From DQG towards DQG+T1+T2, one inequality at a time: SnH₂⁻ with H1–Sn–H2 at 165°, (7e, 6o)

The model geometry is C2v, with these bond lengths in Å: each Sn–H 1.82. Angle: H1–Sn–H2 91°. From there the angle H1–Sn–H2 is set to 165°. H is the Coulomb Hamiltonian of 7 electrons in the 6 natural orbitals of a ²B₁ CASSCF/def2-SVP (core potential on Sn) solution, with 9 inner orbitals (4 a₁, 1 a₂, 2 b₁, 2 b₂) kept full. This finite model is defined by its integrals in double precision, and its lower bounds say nothing about the continuum.

Orbitals (C2v labels; main atomic weights):
1 (a₁): on Sn; Sn 5s 74%, Sn 5p 19%
2 (b₂): σ(Sn–H); H 1s 57%, Sn 5p 42%
3 (a₁): nonbonding; Sn 5p 48%, H 1s 47%
4 (b₁): Sn 5pπ
5 (a₁): σ*(Sn–H); H 1s 47%, Sn 5p 31%
6 (b₂): σ*(Sn–H); Sn 5p 56%, H 1s 43%

The determinant Φ with occupations |222100⟩ and unpaired spins up lies at −214.3790 hartree. E is H's lowest doublet eigenvalue, in millihartree (mEh) from there, and −E will be called the correlation energy. Starting from the DQG lower bound, how much does each short violated inequality of type T1 or T2 buy?

Energy bounds are rounded outwards (lower ones down, upper ones up). The gaps and percentages that follow come from the printed numbers.

⟨H⟩ is linear in the one- and two-electron density matrices (the moments), so its minimum under conditions that every state obeys is a lower bound, here certified in interval arithmetic. The minimizing moments are called the optimum. With annihilators a, occupations n = a†a and their total N, ⟨B†B⟩ ≥ 0 for any linear combination B of monomials aa (D), a†a† (Q) or a†a (G). For aaa (T1) or a†aa (T2), the three-electron terms cancel in ⟨B†B + BB†⟩ ≥ 0. With S_z = S = 1/2, the sum rules are ⟨X(N↑ − 4)⟩ = ⟨X(N↓ − 3)⟩ = ⟨XS₊⟩ = 0 for X = 1 or a†a.

Full CI (49 ²B₁ functions) gives a state Ψ with the leading weights |222100⟩ 0.919, |220120⟩ 0.028, |211111⟩ 0.024, |202120⟩ 0.014, |221110⟩ 0.0064, |202102⟩ 0.0027 and occupations 1.997, 1.939, 1.910, 1.000, 0.118, 0.036. Ψ proves E ≤ −50.1846 and is numerically exact, so a lower bound's gap to that is its own slack. DQG gives E ≥ −53.01, a gap of 5.6% of the correlation energy, and DQG+T1+T2 gives E ≥ −50.2092 (0.049%, in 1.8 s). Each step below finds a few monomials that expose a violation in the last optimum, imposes the condition on all their combinations (a small block of its matrix), and minimizes again. Progress is given as a share of the way from DQG to DQG+T1+T2. Moments are uncertified, and those of the DQG optimum include the occupations 1.988, 1.940, 1.896, 1.008, 0.129, 0.039.

Step 1. The optimum violates T1 on orbitals 2 [σ(Sn–H)] and 5, 6 [σ*(Sn–H)]. For B = a₆↓a₅↓a₂↓ (braces are anticommutators), {B†, B} = n₂↓n₅↓n₆↓ + (1−n₂↓)(1−n₅↓)(1−n₆↓) = 1 − n₂↓ − n₅↓ − n₆↓ + n₂↓n₅↓ + n₂↓n₆↓ + n₅↓n₆↓ has the mean 0.001 in Ψ, but −0.004 in that optimum. Then E ≥ −52.87, up by 0.14, and 5.0% of the way.

Step 2. The optimum violates T2 on orbitals 2 [σ(Sn–H)], 3 [nonbonding], 4 [Sn 5pπ] and 5, 6 [σ*(Sn–H)]. Take B₁ = a†₄↓a₅↓a₃↑ and B₂ = a†₄↓a₆↓a₂↑.
rounded mean of | Ψ | after step 1
{B₁†, B₁} = n₃↑(1−n₄↓)n₅↓ + (1−n₃↑)n₄↓(1−n₅↓) = n₄↓ − n₃↑n₄↓ + n₃↑n₅↓ − n₄↓n₅↓ | 0.0212 | 0.0247
{B₂†, B₂} = n₂↑(1−n₄↓)n₆↓ + (1−n₂↑)n₄↓(1−n₆↓) | 0.0072 | 0.0006
{B₁†, B₂} = [(1−n₄↓) + n₄↓]a†₃↑a†₅↓a₆↓a₂↑ = a†₃↑a†₅↓a₆↓a₂↑ | 0.0108 | 0.0101
In the last column the cross term's size exceeds the Cauchy–Schwarz limit √(0.0247×0.0006) = 0.0038. For B = B₁ − 2B₂, ⟨B†B + BB†⟩ = 0.0247 + 4×0.0006 − 4×0.0101 = −0.0133, against 0.0068 in Ψ. Then E ≥ −52.83, up by 0.04, and 6.4% of the way.

Step 3. The optimum violates T2 on orbitals 4 [Sn 5pπ] and 5, 6 [σ*(Sn–H)]. Take B₁ = a†₅↑a₆↓a₄↓ and B₂ = a†₆↑a₅↓a₄↓.
rounded mean of | Ψ | after step 2
{B₁†, B₁} = n₄↓(1−n₅↑)n₆↓ + (1−n₄↓)n₅↑(1−n₆↓) = n₅↑ − n₄↓n₅↑ + n₄↓n₆↓ − n₅↑n₆↓ | 0.0437 | 0.0488
{B₂†, B₂} = n₄↓n₅↓(1−n₆↑) + (1−n₄↓)(1−n₅↓)n₆↑ | 0.0049 | 0.0002
{B₁†, B₂} = −[n₄↓ + (1−n₄↓)]a†₆↑a†₆↓a₅↓a₅↑ = −a†₆↑a†₆↓a₅↓a₅↑ | −0.0121 | −0.0129
In the last column the cross term's size exceeds the Cauchy–Schwarz limit √(0.0488×0.0002) = 0.0031. For B = B₁ + 3B₂, ⟨B†B + BB†⟩ = 0.0488 + 9×0.0002 − 6×0.0129 = −0.0268, against 0.0152 in Ψ. Then E ≥ −52.81, up by 0.02, and 7.1% of the way.

Step 4. The optimum violates T2 on orbitals 2 [σ(Sn–H)] and 5, 6 [σ*(Sn–H)]. Take B₁ = a†₂↑a₆↑a₅↑ and B₂ = a†₅↓a₆↑a₂↓.
rounded mean of | Ψ | after step 3
{B₁†, B₁} = (1−n₂↑)n₅↑n₆↑ + n₂↑(1−n₅↑)(1−n₆↑) = n₂↑ − n₂↑n₅↑ − n₂↑n₆↑ + n₅↑n₆↑ | 0.9227 | 0.9197
{B₂†, B₂} = n₂↓(1−n₅↓)n₆↑ + (1−n₂↓)n₅↓(1−n₆↑) | 0.0166 | 0.0102
{B₁†, B₂} = [n₆↑ + (1−n₆↑)]a†₅↑a†₅↓a₂↓a₂↑ = a†₅↑a†₅↓a₂↓a₂↑ | −0.1142 | −0.1074
In the last column the cross term's size exceeds the Cauchy–Schwarz limit √(0.9197×0.0102) = 0.0969. For B = B₁ + 7B₂, ⟨B†B + BB†⟩ = 0.9197 + 49×0.0102 − 14×0.1074 = −0.0841, against 0.1373 in Ψ. Then E ≥ −52.78, up by 0.03, and 8.2% of the way.

Step 5. The optimum violates T1 on orbitals 1 [on Sn], 3 [nonbonding] and 4 [Sn 5pπ]. Take B₁ = a₄↓a₄↑a₁↓ and B₂ = a₄↓a₄↑a₃↓.
rounded mean of | Ψ | after step 4
{B₁†, B₁} = n₁↓n₄↑n₄↓ + (1−n₁↓)(1−n₄↑)(1−n₄↓) = 1 − n₁↓ − n₄↑ − n₄↓ + n₁↓n₄↑ + n₁↓n₄↓ + n₄↑n₄↓ | 0.0000 | 0.0041
{B₂†, B₂} = n₃↓n₄↑n₄↓ + (1−n₃↓)(1−n₄↑)(1−n₄↓) | 0.0000 | −0.0008
{B₁†, B₂} = [n₄↑n₄↓ − (1−n₄↑)(1−n₄↓)]a†₁↓a₃↓ = −(1 − n₄↑ − n₄↓)a†₁↓a₃↓ | 0.0000 | 0.0036
The last column's −0.0008 for B₂ is already impossible, and the cross term makes it worse. For B = B₁ − B₂, ⟨B†B + BB†⟩ = 0.0041 − 0.0008 − 2×0.0036 = −0.0039, against 0.0000 in Ψ. Then E ≥ −52.72, up by 0.06, and 10% of the way.

Step 6. The optimum violates T2 on orbitals 2 [σ(Sn–H)], 3 [nonbonding], 4 [Sn 5pπ] and 5, 6 [σ*(Sn–H)]. Take B₁ = a†₃↑a₆↓a₄↓, B₂ = a†₂↑a₅↓a₄↓ and B₃ = a†₅↑a₄↓a₂↓.
rounded mean of | Ψ | after step 5
{B₁†, B₁} = (1−n₃↑)n₄↓n₆↓ + n₃↑(1−n₄↓)(1−n₆↓) = n₃↑ − n₃↑n₄↓ − n₃↑n₆↓ + n₄↓n₆↓ | 0.9408 | 0.9376
{B₂†, B₂} = (1−n₂↑)n₄↓n₅↓ + n₂↑(1−n₄↓)(1−n₅↓) | 0.9273 | 0.9230
{B₃†, B₃} = n₂↓n₄↓(1−n₅↑) + (1−n₂↓)(1−n₄↓)n₅↑ | 0.0196 | 0.0141
{B₁†, B₂} = −[n₄↓ + (1−n₄↓)]a†₂↑a†₆↓a₅↓a₃↑ = −a†₂↑a†₆↓a₅↓a₃↑ | −0.0108 | −0.0102
{B₁†, B₃} = −[n₄↓ + (1−n₄↓)]a†₅↑a†₆↓a₃↑a₂↓ = −a†₅↑a†₆↓a₃↑a₂↓ | 0.0687 | 0.0693
{B₂†, B₃} = [n₄↓ + (1−n₄↓)]a†₅↑a†₅↓a₂↓a₂↑ = a†₅↑a†₅↓a₂↓a₂↑ | −0.1142 | −0.1083
For B = B₁ − B₂ − 10B₃, the last column gives ⟨B†B + BB†⟩ = 0.9376 + 0.9230 + 100×0.0141 + 2×0.0102 − 20×0.0693 − 20×0.1083 = −0.2610, against 0.1917 in Ψ. Then E ≥ −52.71, up by 0.01, and 11% of the way.

Step 7. The optimum violates T1 on orbitals 1 [on Sn], 2 [σ(Sn–H)], 3 [nonbonding] and 6 [σ*(Sn–H)]. Take B₁ = a₆↑a₂↑a₁↓ and B₂ = a₆↓a₃↑a₂↑.
rounded mean of | Ψ | after step 6
{B₁†, B₁} = n₁↓n₂↑n₆↑ + (1−n₁↓)(1−n₂↑)(1−n₆↑) = 1 − n₁↓ − n₂↑ − n₆↑ + n₁↓n₂↑ + n₁↓n₆↑ + n₂↑n₆↑ | 0.0086 | 0.0060
{B₂†, B₂} = n₂↑n₃↑n₆↓ + (1−n₂↑)(1−n₃↑)(1−n₆↓) | 0.0013 | −0.0003
{B₁†, B₂} = −[n₂↑ + (1−n₂↑)]a†₁↓a†₆↑a₆↓a₃↑ = −a†₁↓a†₆↑a₆↓a₃↑ | −0.0017 | −0.0035
The last column's −0.0003 for B₂ is already impossible, and the cross term makes it worse. For B = B₁ + 2B₂, ⟨B†B + BB†⟩ = 0.0060 − 4×0.0003 − 4×0.0035 = −0.0092, against 0.0070 in Ψ. Then E ≥ −52.66, up by 0.05, and 12% of the way.

Step 8. The optimum violates T1 on orbitals 1 [on Sn], 2 [σ(Sn–H)] and 5, 6 [σ*(Sn–H)]. Take B₁ = a₆↓a₂↓a₁↓ and B₂ = a₆↓a₅↓a₂↓.
rounded mean of | Ψ | after step 7
{B₁†, B₁} = n₁↓n₂↓n₆↓ + (1−n₁↓)(1−n₂↓)(1−n₆↓) = 1 − n₁↓ − n₂↓ − n₆↓ + n₁↓n₂↓ + n₁↓n₆↓ + n₂↓n₆↓ | 0.0084 | 0.0080
{B₂†, B₂} = n₂↓n₅↓n₆↓ + (1−n₂↓)(1−n₅↓)(1−n₆↓) | 0.0009 | 0.0000
{B₁†, B₂} = −[n₂↓n₆↓ − (1−n₂↓)(1−n₆↓)]a†₁↓a₅↓ = (1 − n₂↓ − n₆↓)a†₁↓a₅↓ | 0.0006 | 0.0041
In the last column B₂ has a mean square of about zero, which by Cauchy–Schwarz leaves no room for such a cross term. For B = B₁ − 2B₂, ⟨B†B + BB†⟩ = 0.0080 + 4×0.0000 − 4×0.0041 = −0.0084, against 0.0096 in Ψ. Then E ≥ −52.60, up by 0.06, and 15% of the way.

Some later steps, taken in the same way:
step | type | the block's lowest eigenvalue | E ≥ | of the way | gap over −E
10 | T1 | −0.0015 | −52.56 | 16% | 4.7%
15 | T1 | −0.00092 | −52.44 | 20% | 4.5%
20 | T1 | −0.0011 | −52.39 | 22% | 4.4%
30 | T1 | −0.00059 | −52.30 | 25% | 4.2%
40 | T1 | −0.00054 | −52.18 | 30% | 4.0%

At step 10, withdrawing the block of step 1, 2, 3, 4, 5, 6, 7 or 8 would cost under 0.01, 0.01, 0.02, under 0.01, 0.04, 0.01, 0.05 or 0.05 mEh. After step 40, the whole matrices still have an eigenvalue of −0.0023 in T1 and −0.0046 in T2.